Stark shift of nitramide at 40 kV/cm

Treat nitramide (SMILES N[N+](=O)[O-]) as a rigid rotor with principal axes a, b and c, ignoring nuclear spin and any torsion or inversion (whose tunnelling can average away a component of a real dipole). Its calculated dipole (B3LYP/def2-SVPD) is 3.8 D along the a axis and 1.08 D along the c axis. With no angular momentum about the field, a state is a function of the field's direction n = (x, y, z) in the frame (a, b, c). In GHz, with its rounded rotational constants, a coupling of 0.5034 per D·kV/cm and L = −i n×∇ on the unit sphere,

H = 12.7 L_x² + 12 L_y² + 6.21 L_z² − 76.5x − 21.7z.

Bound its lowest eigenvalue E, and how well 40 kV/cm orients the dipole. All claims are about this model, not about experiment.

Bounds, including derived ones and any figure marked "at least", are rounded outwards (lower ones down, upper ones up), and the field term's minimum is rounded down. Gaps and percentages come from the printed bounds.

The field term alone gives E ≥ −79.5182. To use the kinetic energy, take Barta's bound E ≥ min Hψ/ψ with ψ = exp(k·n). The linear part of this local energy is (18.21k_x − 76.5)x + (24.7k_z − 21.7)z, when k_y = 0, and the rest is −12.7(n×k)_x² − 12(n×k)_y² − 6.21(n×k)_z². Cancelling the linear part, with k ≈ (4.2, 0, 0.879), proves E ≥ −222, worse than before. The better choice k = (1.57, 0, 0.393) has

Hψ/ψ ≈ −47.91x − 11.993z − 1.853x² + 14.808xz − 17.269y² − 29.579z².

Add 31.44(x² + y² + z² − 1), which is zero, and complete the squares:

29.59(x + 0.2503z − 0.8097)² + 14.17y² + 0.008301(z − 0.1948)² − 50.836.

Done in exact fractions, this gives E ≥ −50.84.

From above, k = (2, 0, 0.5) has |⟨n⟩| = coth 2|k| − 1/(2|k|) = 0.757989, with |k| = 2.06155, and energy (0.757989/2.06155)(9.105·2² + 12.35·0.5² − 76.5·2 − 21.7·0.5). Hence E ≤ −45.71.

For a convergent ladder, keep the spherical harmonics up to J, and within the rest replace the field term by its minimum, about −79.5182. That lowers H and leaves only shell J + 1 coupled; higher shells lie above 6.21(J + 2)(J + 3) − 79.5182. At J = 0 the coupled levels solve E = −76.5²/[3(−61.31 − E)] − 21.7²/[3(−54.82 − E)], the rest of shell 1 lies at −60.61, and the bound is the least of all these.

J | lower | Ritz (upper) | gap/|E| | time
0 | −86 | 0 | 187% | 5 ms
1 | −62 | −37 | 54% | 4 ms
2 | −47.3 | −45.0 | 5.0% | 4 ms
3 | −46.016 | −45.928 | 0.19% | 5 ms
4 | −45.9824 | −45.9803 | 0.0046% | 6 ms
5 | −45.981791 | −45.981761 | 6.5×10⁻⁵% | 8 ms
6 | −45.981785 | −45.981783 | 4.3×10⁻⁶% | 8 ms

So the exponentials miss E by 11% from below and 0.59% from above, and the ladder passes them at J = 2 and J = 3. Second-order perturbation theory, −(76.5²/18.21 + 21.7²/24.7)/3 = −113.5, is too low by at least 67. Harmonic libration about the field, with quanta 32.63 and 43.69, gives half their sum less 79.5182, or −41.36, too high by at least 4.6. Taken alone, the dipole along a gives [−44.034, −44.033] and the dipole along c gives [−5.4892, −5.4891]; their sum is too low by at least 3.5.

E is concave in the field, and its slope against the relative field is −√(76.5² + 21.7²)⟨cos⟩, for the angle between dipole and field. At 39.6 and 40.4 kV/cm it is at least −45.37939 and −46.58517, against at most −45.98178 midway. So (−45.37939 + 45.98178)/0.01 ≤ √(76.5² + 21.7²)⟨cos⟩ ≤ (−45.98178 + 46.58517)/0.01, and for nitramide ⟨cos⟩ lies in [0.7575, 0.7589]. The last Ritz state has ⟨n⟩ = (0.738, 0, 0.178), uncertified, for a dipole along (0.962, 0, 0.273). The next eigenvalue of this H, 18.21 above E without a field, lies in [−9.247218, −9.247210] by the last row's matrices, which is 36.7345 to 36.7346 above it.

Gaps and ratios use the printed bounds unless stated. Intermediate decimals and uncertified values are each rounded from full precision. The comparisons with E use the table's best bounds, which are tighter than the worked exponentials'.